Exactly solvable pieces for the spin-5/2 Heisenberg model on the pendant-spin NiAs net, J = (1, 1, 1)

Spins 5/2 sit on the infinite NiAs net with one extra site hanging from every site. Its 3D cell has eight sites (A1, A2, B1, B2, C1, C2, D1, D2), and B1(−1,0,0) is B1 shifted by (−1,0,0) cells. Each cell's 16 bonds form three symmetry classes:
class 1, J₁ = 1: A1–B1, A1–B1(−1,0,0), A1–B1(0,1,0), A1–B2, A1–B2(1,0,0), A1–B2(0,−1,0), A2–B1, A2–B1(−1,0,0), A2–B1(0,1,0), A2–B2(0,0,1), A2–B2(1,0,1), A2–B2(0,−1,1) (making a connected net)
class 2, J₂ = 1: A1–C2, A2–C1 (to the pendant sites, making dimers)
class 3, J₃ = 1: B1–D2, B2–D1 (to the pendant sites, making dimers)
H = Σ J Sᵢ·Sⱼ counts each bond once, with ħ = 1. Bound the ground-state energy per site, e.

Decimal bounds are rounded outwards (lower ones down, upper ones up). Gaps and percentages come from the printed numbers.

Let cₖ be the mean of ⟨S·S⟩ over class k. The classes have 3/2, 1/4 and 1/4 bonds per site, so e = (3/2)c₁ + (1/4)c₂ + (1/4)c₃. An operator inequality on a small piece, averaged over its symmetry copies, constrains c₁, c₂ and c₃ in any state. Minimizing e under such constraints gives a lower bound. A piece's sites are numbered as listed, and a sum of spins shares its letter with its quantum number.

Single bonds allow −35/4 ≤ c₁, c₂, c₃ ≤ 25/4, so e ≥ −35/2, with the optimum c = (−35/4, −35/4, −35/4).

Stars.
(a) On the four-arm star {A1, B1, B2, C2, B1(−1,0,0)}, K = S₂+S₃+S₄+S₅ and T = S₁+K give S₁·K = (1/2)T(T+1) − (1/2)K(K+1) − 35/8, with minimum −55/2 at (K, T) = (10, 15/2) (next −25 at (9, 13/2), then −45/2 at (8, 11/2)). Its bonds 1–2, 1–3, 1–5 (class 1) and 1–4 (class 2) give 3c₁ + c₂ ≥ −55/2, which the last optimum's −35 violates.
(b) The four-arm star {B1, A1, A2, D2, A1(1,0,0)} has the levels of (a). Its bonds 1–2, 1–3, 1–5 (class 1) and 1–4 (class 3) give 3c₁ + c₃ ≥ −55/2, which the last optimum's −35 violates.
By (a) and (b), e = (1/4)(3c₁ + c₂) + (1/4)(3c₁ + c₃) ≥ −55/8 − 55/8 = −55/4, now at c = (−25/4, −35/4, −35/4).

Complete multipartite pieces.
(c) On the complete bipartite graph of 2 + 3 sites {A1, A2, B1, B1(−1,0,0), B1(0,1,0)}, K = S₁+S₂, L = S₃+S₄+S₅ and T = K+L give K·L = (1/2)T(T+1) − (1/2)L(L+1) − (1/2)K(K+1), with minimum −85/2 at (K, L, T) = (5, 15/2, 5/2) (next −39 at (5, 15/2, 7/2)). Its six bonds of class 1 give 6c₁ ≥ −85/2, which the last optimum's −75/2 satisfies.
They gain nothing, as c = (−25/4, −35/4, −35/4) still satisfies the one inequality kept for these pieces.

Trial states give upper bounds.
Put B1, B2, C1 and C2 down and A1, A2, D1 and D2 up in every cell. Then 12 of 12, 2 of 2 and 2 of 2 bonds are antiparallel, so c = (−25/4, −25/4, −25/4) and e ≤ −25/2 = −12.5.
On each antiparallel bond, with i up and j down, now apply exp(−2iθ SˣᵢSʸⱼ), and write s = sin θ, u = cos θ. These gates commute, and a partner of spin S shortens a site's mean spin by u^(2S). Summing 2S over a site's partners gives m = 35 (A1, A2, B1, B2) and 5 (C1, C2, D1, D2). With g = uᵐ⁻¹, a gated bond's ⟨S·S⟩ is multiplied by gᵢgⱼ + s(gᵢ + gⱼ):
  c₁ = −(25/4)u⁶⁸ − (25/2)su³⁴
  c₂ = −(25/4)u³⁸ − (25/4)su⁴ − (25/4)su³⁴
  c₃ = −(25/4)u³⁸ − (25/4)su⁴ − (25/4)su³⁴
At s = 0.03, c ≈ (−6.4309, −6.5158, −6.5158) and e ≤ −12.9042.

Each row keeps the pieces above it, except in the last column. Gaps run from the exact fractions above to the −12.9042 of the gated state, relative to its magnitude.
pieces added | inequalities kept for these pieces (the strongest for each left side) | e ≥ | gap | e ≥ from these and single bonds
single bonds | 6 | −17.5000 | 36% | −17.5000
stars | 9 | −13.7500 | 6.6% | −13.7500
complete multipartite pieces | 1 | −13.7500 | 6.6% | −15.0000
The last column also rests on:
  for complete multipartite pieces, e = (1/4)c₂ + (1/4)c₃ + (1/4)(6c₁) ≥ −35/16 − 35/16 − 85/8 = −15
Of the inequalities kept in all rows together, seven aren't printed above, as no bound in the table needs them.

So −13.7500 ≤ e ≤ −12.9042. The gated state leaves slack 1.6915 in (a) and 1.6915 in (b). Multiplied by 1/4 and 1/4, that is 50% and 50% of the gap of 0.8458. With e ≤ −12.9042, the inequalities above force −7.084 ≤ c₁ ≤ −5.686; c₂ ≤ −2.866; c₃ ≤ −2.866.